Conserved strings in the XY model on an open chain of four sites

Each site has a spin ½ with Pauli matrices X, Y, Z, and a string is a product of these. Find the lowest eigenvalue E₀, and the next, of
  (a) H = −4X₁X₂ − 4X₂X₃ − 4X₃X₄ − Y₁Y₂ − Y₂Y₃ − Y₃Y₄
  (b) H = −3X₁X₂ − 3X₂X₃ − 3X₃X₄ − 2Y₁Y₂ − 2Y₂Y₃ − 2Y₃Y₄
  (c) H = −2X₁X₂ − 2X₂X₃ − 2X₃X₄ − Y₁Y₂ − Y₂Y₃ − Y₃Y₄
  (d) H = 2X₁X₂ + X₂X₃ + 2X₃X₄ + 3Y₁Y₂ + 2Y₂Y₃ + 3Y₃Y₄

Lower bounds are rounded down. Percentages come from the rounded numbers as printed.

(a) A sum Σ aP of mutually anticommuting strings squares to Σ a², so it is at least −√(Σ a²). Splitting the terms into such groups,
  −4X₂X₃ − Y₃Y₄ ≥ −√(16 + 1) = −√17
  −Y₂Y₃ − 4X₃X₄ ≥ −√(1 + 16) = −√17
  −4X₁X₂ − Y₁Y₂ ≥ −5 (term by term)
and E₀ ≥ −5 − 2√17 ≥ −13.2463.

The independent strings q₁ = X₁X₂X₃X₄ and q₂ = Y₁Y₂Y₃Y₄ commute with each other and with every term, so each can be set to ±1. Since X₃X₄ = q₁·X₁X₂, Y₃Y₄ = q₂·Y₁Y₂,
  H = (−4 − 4q₁)X₁X₂ − Y₂Y₃ − 4X₂X₃ + (−1 − q₂)Y₁Y₂.
Here X₁X₂ and Y₂Y₃ anticommute, and X₂X₃ and Y₁Y₂ anticommute, while the two groups commute. In a sector both groups and their product are traceless, so each gives a square root with either sign.

Each row is a sector. Its lowest level is the constant, if any, minus the length of each vector of coefficients.
q₁ q₂ | coefficients of X₁X₂, Y₂Y₃ | coefficients of X₂X₃, Y₁Y₂ | lowest level
+ + | (−8, −1) | (−4, −2) | −2√5 − √65 ≈ −12.534
+ − | (−8, −1) | (−4, 0) | −4 − √65 ≈ −12.062
− + | (0, −1) | (−4, −2) | −1 − 2√5 ≈ −5.472
− − | (0, −1) | (−4, 0) | −5

Each choice of the q's and of the roots' signs holds one state. So E₀ = −2√5 − √65 ≈ −12.5344, with one state. The next level is −4 − √65, and the gap is −4 + 2√5 ≈ 0.4721. The first bound was 5.7% too low.

(b) Grouping the terms,
  −3X₂X₃ − 2Y₃Y₄ ≥ −√(9 + 4) = −√13
  −2Y₂Y₃ − 3X₃X₄ ≥ −√(4 + 9) = −√13
  −3X₁X₂ − 2Y₁Y₂ ≥ −5 (term by term)
and E₀ ≥ −5 − 2√13 ≥ −12.2112.

As before,
  H = (−3 − 3q₁)X₁X₂ − 2Y₂Y₃ − 3X₂X₃ + (−2 − 2q₂)Y₁Y₂.

q₁ q₂ | coefficients of X₁X₂, Y₂Y₃ | coefficients of X₂X₃, Y₁Y₂ | lowest level
+ + | (−6, −2) | (−3, −4) | −5 − 2√10 ≈ −11.325
+ − | (−6, −2) | (−3, 0) | −3 − 2√10 ≈ −9.325
− + | (0, −2) | (−3, −4) | −7
− − | (0, −2) | (−3, 0) | −5

Each choice of the q's and of the roots' signs holds one state. So E₀ = −5 − 2√10 ≈ −11.3246, with one state. The next level is −3 − 2√10, and the gap is 2. The first bound was 7.8% too low.

(c) Grouping the terms,
  −2X₂X₃ − Y₃Y₄ ≥ −√(4 + 1) = −√5
  −Y₂Y₃ − 2X₃X₄ ≥ −√(1 + 4) = −√5
  −2X₁X₂ − Y₁Y₂ ≥ −3 (term by term)
and E₀ ≥ −3 − 2√5 ≥ −7.4722.

As before,
  H = (−2 − 2q₁)X₁X₂ − Y₂Y₃ − 2X₂X₃ + (−1 − q₂)Y₁Y₂.

q₁ q₂ | coefficients of X₁X₂, Y₂Y₃ | coefficients of X₂X₃, Y₁Y₂ | lowest level
+ + | (−4, −1) | (−2, −2) | −2√2 − √17 ≈ −6.952
+ − | (−4, −1) | (−2, 0) | −2 − √17 ≈ −6.123
− + | (0, −1) | (−2, −2) | −1 − 2√2 ≈ −3.828
− − | (0, −1) | (−2, 0) | −3

Each choice of the q's and of the roots' signs holds one state. So E₀ = −2√2 − √17 ≈ −6.9515, with one state. The next level is −2 − √17, and the gap is −2 + 2√2 ≈ 0.8284. The first bound was 7.5% too low.

(d) Grouping the terms,
  X₂X₃ + 3Y₃Y₄ ≥ −√(1 + 9) = −√10
  2Y₂Y₃ + 2X₃X₄ ≥ −√(4 + 4) = −2√2
  2X₁X₂ + 3Y₁Y₂ ≥ −5 (term by term)
and E₀ ≥ −5 − 2√2 − √10 ≥ −10.9908.

As before,
  H = (2 + 2q₁)X₁X₂ + 2Y₂Y₃ + X₂X₃ + (3 + 3q₂)Y₁Y₂.

q₁ q₂ | coefficients of X₁X₂, Y₂Y₃ | coefficients of X₂X₃, Y₁Y₂ | lowest level
+ + | (4, 2) | (1, 6) | −2√5 − √37 ≈ −10.555
+ − | (4, 2) | (1, 0) | −1 − 2√5 ≈ −5.472
− + | (0, 2) | (1, 6) | −2 − √37 ≈ −8.083
− − | (0, 2) | (1, 0) | −3

Each choice of the q's and of the roots' signs holds one state. So E₀ = −2√5 − √37 ≈ −10.5549, with one state. The next level is −2 − √37, and the gap is −2 + 2√5 ≈ 2.4721. The first bound was 4.1% too low.